Order of two Bloch levels at A in a hexagonal lattice with space group P6̄2m

A particle in the infinite continuum has H = −∇² + V, with

V = 0.2 C₁ − 0.05 C₂ + 0.05 C₃
C₁ = cos z
C₂ = cos x + cos y + cos(x − y)
C₃ = [sin(2x − y) − sin(x − 2y) − sin(x + y)] cos z

The coordinates are the phases bᵢ·r of the cell's reciprocal basis, so ∇² = ∂x² + ∂x∂y + ∂y² + 0.5∂z², with energies in units of ħ²b₁²/2m. Reciprocal vectors G = (h, j, l) have integer entries, and |G|² = h² + hj + j² + 0.5l².

At Bloch vector k = (0, 0, 1/2), sector A is even under (x, y, z) → (−x, −x + y, z) and (−y, x − y, −z). Sector B is even under (−x, −x + y, z), and odd under (−x + y, −x, −z). Bound their lowest levels, E_A and E_B, and Δ = E_B − E_A.

Bounds are rounded outwards (lower ones down, upper ones up). Percentages and bounds on Δ come from the printed numbers.

Term by term V ≥ −(0.2×1 + 0.05×3 + 0.05×3) = −0.5, and subdividing the cell proves V ≥ v = −0.351.

Sector A has symmetrized waves of kinetic energy 0.125, 1.125, 1.125, …, of which eight are needed.

function | kinetic energy t | mean square
f₁ = cos(z/2) | 0.125 | 1/2
f₂ = [cos x + cos y + cos(x − y)] cos(z/2) | 1.125 | 3/4
f₃ = cos(3z/2) | 1.125 | 1/2
f₄ = [cos x + cos y + cos(x − y)] cos(3z/2) | 2.125 | 3/4
f₅ = [sin(2x − y) − sin(x − 2y) − sin(x + y)] cos(z/2) | 3.125 | 3/4
f₆ = cos(5z/2) | 3.125 | 1/2
f₇ = [sin(2x − y) − sin(x − 2y) − sin(x + y)] cos(3z/2) | 4.125 | 3/4
f₈ = [sin(2x − y) − sin(x − 2y) − sin(x + y)] cos(5z/2) | 6.125 | 3/4

C₁f₁ = (1/2) f₁ + (1/2) f₃
C₂f₁ = f₂
C₃f₁ = (1/2) f₅ + (1/2) f₇
Vf₁ = 0.1 f₁ − 0.05 f₂ + 0.1 f₃ + 0.025 f₅ + 0.025 f₇
C₁f₃ = (1/2) f₁ + (1/2) f₆
C₂f₃ = f₄
C₃f₃ = (1/2) f₅ + (1/2) f₈
Vf₃ = 0.1 f₁ − 0.05 f₄ + 0.025 f₅ + 0.1 f₆ + 0.025 f₈

So f₁ has energy θ = 0.125 + 0.1 = 0.225, and squared couplings (after normalization) w₂ = 0.05²×(3/2) = 0.00375, w₃ = 0.1² = 0.01, w₅ = 0.025²×(3/2) = 0.0009375 and w₇ = 0.025²×(3/2) = 0.0009375. Orthogonal to f₁ and f₃, H ≥ t + v ≥ 1.125 − 0.351 = 0.774. So E = 0.2068 is a lower bound if the Schur complement of H − E on f₁ and f₃ is nonnegative. Each other function lowers that by at most the product of its couplings over t + v − E, which leaves 1/2 × [[a, b], [b, c]], with
a = 0.0182 − 0.00375/0.5672 − 0.0009375/2.5672 − 0.0009375/3.5672 ≥ 0.01096
c = 0.9182 − 0.00375/1.5672 − 0.0109375/2.5672 − 0.0009375/5.5672 ≥ 0.91137
|b| = |0.1 − 0.0009375/2.5672| ≤ 0.09964
As a > 0 and ac ≥ b², E_A ≥ 0.2068. From above, f₁ + u f₃ has energy (0.225 + 0.2 u + 1.125 u²)/(1 + u²), and u = −0.11 gives E_A ≤ 0.2141.

Sector B starts at t = 0.125, 1.125, 1.125, …, of which eight are needed.

function | t | mean square
g₁ = sin(z/2) | 0.125 | 1/2
g₂ = [cos x + cos y + cos(x − y)] sin(z/2) | 1.125 | 3/4
g₃ = sin(3z/2) | 1.125 | 1/2
g₄ = [cos x + cos y + cos(x − y)] sin(3z/2) | 2.125 | 3/4
g₅ = [sin(2x − y) − sin(x − 2y) − sin(x + y)] sin(z/2) | 3.125 | 3/4
g₆ = sin(5z/2) | 3.125 | 1/2
g₇ = [sin(2x − y) − sin(x − 2y) − sin(x + y)] sin(3z/2) | 4.125 | 3/4
g₈ = [sin(2x − y) − sin(x − 2y) − sin(x + y)] sin(5z/2) | 6.125 | 3/4

C₁g₁ = −(1/2) g₁ + (1/2) g₃
C₂g₁ = g₂
C₃g₁ = −(1/2) g₅ + (1/2) g₇
Vg₁ = −0.1 g₁ − 0.05 g₂ + 0.1 g₃ − 0.025 g₅ + 0.025 g₇
C₁g₃ = (1/2) g₁ + (1/2) g₆
C₂g₃ = g₄
C₃g₃ = (1/2) g₅ + (1/2) g₈
Vg₃ = 0.1 g₁ − 0.05 g₄ + 0.025 g₅ + 0.1 g₆ + 0.025 g₈

Here θ = 0.125 − 0.1 = 0.025, and w₂ = 0.05²×(3/2) = 0.00375, w₃ = 0.1² = 0.01, w₅ = 0.025²×(3/2) = 0.0009375 and w₇ = 0.025²×(3/2) = 0.0009375. Keeping g₁ and g₃, with E = 0.0104 below 1.125 − 0.351:
a = 0.0146 − 0.00375/0.7636 − 0.0009375/2.7636 − 0.0009375/3.7636 ≥ 0.0091
c = 1.1146 − 0.00375/1.7636 − 0.0109375/2.7636 − 0.0009375/5.7636 ≥ 1.10835
|b| = |0.1 + 0.0009375/2.7636| ≤ 0.10034
As a > 0 and ac ≥ b², E_B ≥ 0.0104. From above, g₁ + u g₃ has energy (0.025 + 0.2 u + 1.125 u²)/(1 + u²), and u = −0.09 gives E_B ≤ 0.0160.

So far −0.2037 ≤ Δ ≤ −0.1908, which already puts B lower. Now let P project on a sector's n functions of least kinetic energy, listed above or not. Ritz's upper bound ignores the rest. Schur's lower bound keeps the couplings to them, but lowers V to −0.351 among them. Aronszajn's lowers W = V + 0.351 ≥ 0 to WP(PWP)⁻¹PW, and also bounds the second level, which Temple's inequality needs.

sector | n | Ritz (upper) | Schur | Aronszajn | Temple | (upper − best lower)/splitting | time
A | 1 | 0.225 | 0.200 | 0.201 | 0.196 | 12% | 5 ms
A | 3 | 0.21019 | 0.20947 | 0.20948 | 0.20803 | 0.36% | 5 ms
A | 7 | 0.20981 | 0.20955 | 0.20955 | 0.20883 | 0.13% | 5 ms
A | 19 | 0.20957803 | 0.20957773 | 0.20957773 | 0.20957556 | 0.00015% | 7 ms
B | 1 | 0.025 | 0.006 | 0.007 | 0.004 | 9.1% | 5 ms
B | 3 | 0.01212 | 0.01136 | 0.01137 | 0.00974 | 0.38% | 5 ms
B | 7 | 0.01166 | 0.01138 | 0.01139 | 0.01059 | 0.14% | 5 ms
B | 19 | 0.01141158 | 0.01141126 | 0.01141126 | 0.01140895 | 0.00016% | 6 ms

Hence −0.19816677 ≤ Δ ≤ −0.19816615, and B is lower. Among all the levels at this k (uncertified), E_A is band 2 and E_B is band 1.

First-order perturbation theory gives Δ = −0.2. Second order gives 0.225 − 0.01375/1 − 0.0009375/3 − 0.0009375/4 ≈ 0.21070 for A, which is provably too high, by about 0.57% of |Δ|. For B it gives 0.025 − 0.01375/1 − 0.0009375/3 − 0.0009375/4 ≈ 0.01070, which is provably too low, by about 0.36% of |Δ|.

Against E_A ≈ 0.2095777 (from a more precise calculation), at n = 7 the Ritz value, 0.2098057, is 0.0002280 too high and the Schur bound, 0.2095565, is 0.0000212 too low. The omitted part of the state has mean kinetic energy 4.15 and mean potential −0.02 (uncertified), where the bound assumes −0.351. Giving every omitted function the least of their kinetic energies, 4.125, makes the Schur bound 0.2095549, which multiplies its error by 1.1. Using the floor −0.5 instead makes the Schur bound 0.2095456, which multiplies its error by 1.5.